Consistent marginals for the spin-(1, ½) Heisenberg two-leg ladder with single-ion anisotropy

Each cell n ∈ ℤ has spins aₙ and bₙ of lengths 1 and ½ (ħ = 1), and

H = Σₙ [aₙ·aₙ₊₁ + bₙ·bₙ₊₁ − 1.5 aₙ·bₙ + 2 (aᶻₙ)²].

Bound the ground-state energy per cell, e, by requiring a cluster's density matrix to look translation invariant.

Gaps and percentages come from the printed, rounded numbers, unless stated otherwise.

On the consecutive sites a₁, b₁, a₂, b₂, a₃ (written a₁…a₃), sharing each term equally among its copies gives

K = (1/2) (a₁·a₂ + a₂·a₃) + b₁·b₂ − (3/4) (a₁·b₁ + a₂·b₂) + (2/3) [(aᶻ₁)² + (aᶻ₂)² + (aᶻ₃)²],

whose translates add up to H. The lowest sectors of K begin at −1.86545 for total Sᶻ = 0 (26 states), −1.532 for ±1 (22) and −0.706 for ±2 (13). So e ≥ −1.8655 (bounds are verified and rounded outwards). Averaged over translations, the true state has the same reduced density matrix (marginal) on a₁b₁a₂ and a₂b₂a₃, and minimizing ⟨K⟩ under that condition raises the bound to −1.7735. To see what matters, each row below requires one more operator to have the same mean on all its copies in the cluster. Each was picked for its gain and simplicity, from up to 13 tried at that step.

operator | copies' means in the previous optimal density matrix | e ≥ | part of the full gain so far | lost if only this row is dropped (from unrounded values)
(aᶻₙ)² | 0.28, 0.38, 0.22 | −1.7941 | 78% | 72%
aₙ·bₙ | 0.408, 0.368 | −1.7808 | 92% | 6%
aᶻₙbᶻₙ | −0.013, 0.001 | −1.7798 | 93% | 6%
bᶻₙaᶻₙ₊₁ | −0.043, −0.024 | −1.7760 | 97% | 6%
bˣₙaˣₙ₊₁ + bʸₙaʸₙ₊₁ | −0.406, −0.420 | −1.7740 | 99.5% | 2%

The multipliers of these conditions add terms that cancel between translates. Rounded, they give the certificate

K′ = 0.5 a₁·a₂ + 0.5 a₂·a₃ + b₁·b₂ − 0.25 a₁·b₁ − 1.25 a₂·b₂ + 0.25 (aᶻ₁)² + 1.75 (aᶻ₂)² − 0.5 aᶻ₁bᶻ₁ + 0.5 aᶻ₂bᶻ₂ − 0.75 bᶻ₁aᶻ₂ + 0.75 bᶻ₂aᶻ₃ + 0.25 (bˣ₁aˣ₂ + bʸ₁aʸ₂) − 0.25 (bˣ₂aˣ₃ + bʸ₂aʸ₃).

The lowest sectors of K′ begin at −1.77781 for total Sᶻ = 0, −1.752 for ±1 and −1.437 for ±2. So e ≥ −1.7779. The last row's −1.7740 uses the multipliers before rounding, and the full −1.7735 uses all the conditions, in separate certificates.

Matrix-product states of bond dimension χ give e ≤ −1.346 (χ = 2), −1.456 (χ = 4), −1.480 (χ = 8), −1.483 (χ = 16) and −1.484 (χ = 32). The best product state found has −1.180, so the correlation energy is about 0.304. The table's three lower bounds impose no condition, equal means for the terms of H, and equal marginals. The gap from the third to −1.484 is given relative to the correlation energy.

best cluster tried of each length | states | no condition | terms of H | marginals | gap | time
a₁…b₂ | 36 | −2.083 | −2.083 | −2.083 | 197% | 0.4 s
a₁…a₃ | 108 | −1.8655 | −1.7807 | −1.7735 | 95% | 0.1 s
a₁…b₃ | 216 | −1.678 | −1.617 | −1.598 | 38% | 0.2 s
a₁…a₄ | 648 | −1.650 | −1.578 | −1.564 | 26% | 1 s

Hence −1.564 ≤ e ≤ −1.484. The lower bound comes from the marginals on a₁…a₄, by a separate certificate that is not printed. On a₁…a₄, operators outside H close 15% of the gap left at −1.578.

uncertified mean | optimum on 5 spins | on 7 | trial state
aₙ·aₙ₊₁ | −1.211 | −1.164 | −1.107
bₙ·bₙ₊₁ | −0.601 | −0.410 | −0.377
aₙ·bₙ | 0.381 | 0.434 | 0.441
(aᶻₙ)² | 0.305 | 0.330 | 0.330
aᶻₙbᶻₙ | −0.025 | −0.013 | −0.014
bᶻₙaᶻₙ₊₁ | −0.025 | −0.038 | −0.030
bˣₙaˣₙ₊₁ + bʸₙaʸₙ₊₁ | −0.406 | −0.447 | −0.441

The optimum has entropy under 0.01 bits on a₁…a₃ but 1.83 on a₁b₁a₂, a drop that no translation-invariant state can have. On a₁…a₄ the drop is 0.94 bits.

With coefficient g on O = (aᶻₙ)², equal marginals within a₁…b₃ and freshly optimized trial states with χ ≤ 16 give:

g | e ≥ | e ≤ | product state | gap | ⟨O⟩ at the optimum | in the trial state
0.5 | −2.218 | −2.116 | −1.761 | 29% | 0.518 | 0.524
1 | −1.982 | −1.873 | −1.545 | 33% | 0.439 | 0.451
2 | −1.598 | −1.483 | −1.180 | 38% | 0.328 | 0.330
3 | −1.321 | −1.207 | −0.900 | 37% | 0.230 | 0.226
4 | −1.130 | −1.023 | −0.698 | 33% | 0.156 | 0.147